Rydberg blockade on an 18-site patch of the honeycomb lattice, at detuning Δ = 2

18 atoms sit on a triangular grid of spacing 1 (dots are empty):
 .   .   1   2   .   .
   3   4   .   5   6
 7   .   8   9   .  10
  11  12   .  13  14
15   .  16  17   .   .
   .  18   .   .   .
A radius of 1.9 blockades 54 pairs. No such pair may be doubly excited. In units of half the Rabi frequency, H = −Σ σˣᵢ − Δk on the allowed configurations, where k counts excited atoms and Δ = 2. Bound the lowest energy E₀.

Bounds, including those on Hψ/ψ, ⟨k⟩ and the cliques' levels, are rounded outwards (lower ones down, upper ones up). Widths come from the printed bounds.

Keeping the blockade only inside the cliques {1,3,4,8}, {2,5,6,9}, {7,11,12,15}, {10,13,14}, {16,17,18} enlarges the space, which can only lower the energy. Each clique is then a superatom whose drive grows as √size, with lowest level −(2 + √(4 + 4×4))/2 > −3.237 and −(2 + √(4 + 4×3))/2 = −3, so E₀ ≥ −3×3.237 − 2×3 = −15.711.

Off-diagonal elements are ≤ 0, so E₀ ≥ min Hψ/ψ for any ψ > 0 (Barta). The N(k) configurations with k excitations leave at most F(k) atoms free to be excited. Take ψ = 0.87ᵏ. Then Hψ/ψ (last column) is lowest for an excited set that leaves the most free:
k | N | such a set | its free atoms | F | −k/0.87 − 2k − 0.87F ≥
0 | 1 | {} | {1…18} | 18 | −15.66
1 | 18 | {10} | {1,2,3,4,7,8,9,11,12,15,16,17,18} | 13 | −14.46
2 | 99 | {2,10} | {3,7,8,11,12,15,16,17,18} | 9 | −14.13
3 | 197 | {3,15,16} | {2,5,6,9,10,14} | 6 | −14.67
4 | 128 | {1,6,13,18} | {7,11} | 2 | −14.34
5 | 18 | {1,6,7,13,18} | {} | 0 | −15.75
So this ψ gives E₀ ≥ −15.75. From above, ψ = 1.2ᵏ weights the rows by N×1.44ᵏ ≈ 1, 25.9, 205, 588, 550, 111. The unrounded weights give ⟨k⟩ ≥ 3.346, so E₀ ≤ −(2 + 2/1.2)⟨k⟩ ≤ −12.26.

Now let ψ be any function of k. Barta gives E₀ ≥ −14.63 if every ratio r(k) = ψ(k+1)/ψ(k) has F(k)r(k) ≤ 14.63 − 2k − k/r(k−1). Rounding each down:
  r(0) = 14.63/18 → 0.812
  r(1) = (14.63 − 2 − 1/0.812)/13 → 0.876
  r(2) = (14.63 − 4 − 2/0.876)/9 → 0.927
  r(3) = (14.63 − 6 − 3/0.927)/6 → 0.898
  r(4) = (14.63 − 8 − 4/0.898)/2 → 1.087
and finally 14.63 − 10 − 5/1.087 ≈ 0.030 ≥ 0. This is a tridiagonal eigenproblem with squared off-diagonals (k+1)F(k) = 18, 26, 27, 24, 10. Rayleigh's upper bound replaces F(k) by its mean (k+1)N(k+1)/N(k), giving 18, 2²×99/18 ≈ 22.0, 3²×197/99 ≈ 17.9, 4²×128/197 ≈ 10.4, 5²×18/128 ≈ 3.52.

Barta's and Rayleigh's bounds, each optimized separately, with parameters counted after symmetry and widths relative to the 3.0088 that driving provably gains below −10:
  ψ(k), from the two tridiagonal eigenvalues (5 parameters): [−14.6216, −12.4440], 72%
  a factor per excited atom (18 parameters): [−15.5127, −12.8424], 89%
  × a function of k (22 parameters): [−14.4227, −12.8598], 52%
  × a factor per free atom (40 parameters, 0.2 s): [−13.4700, −12.9699], 17%
  × pair factors at distance 2 in the blockade graph (97 parameters, 1 s): [−13.2619, −12.9852], 9.2%
  eigenvector (all 461 configurations): [−13.0089, −13.0088]

Elsewhere ψ(k) gives [−3.63, −3.41] at Δ = −4, [−8.74, −7.42] at Δ = 0 and [−100.51, −100.17] at Δ = 20. For large Δ the ends approach −5Δ − 10/Δ and −5Δ − 3.52/Δ.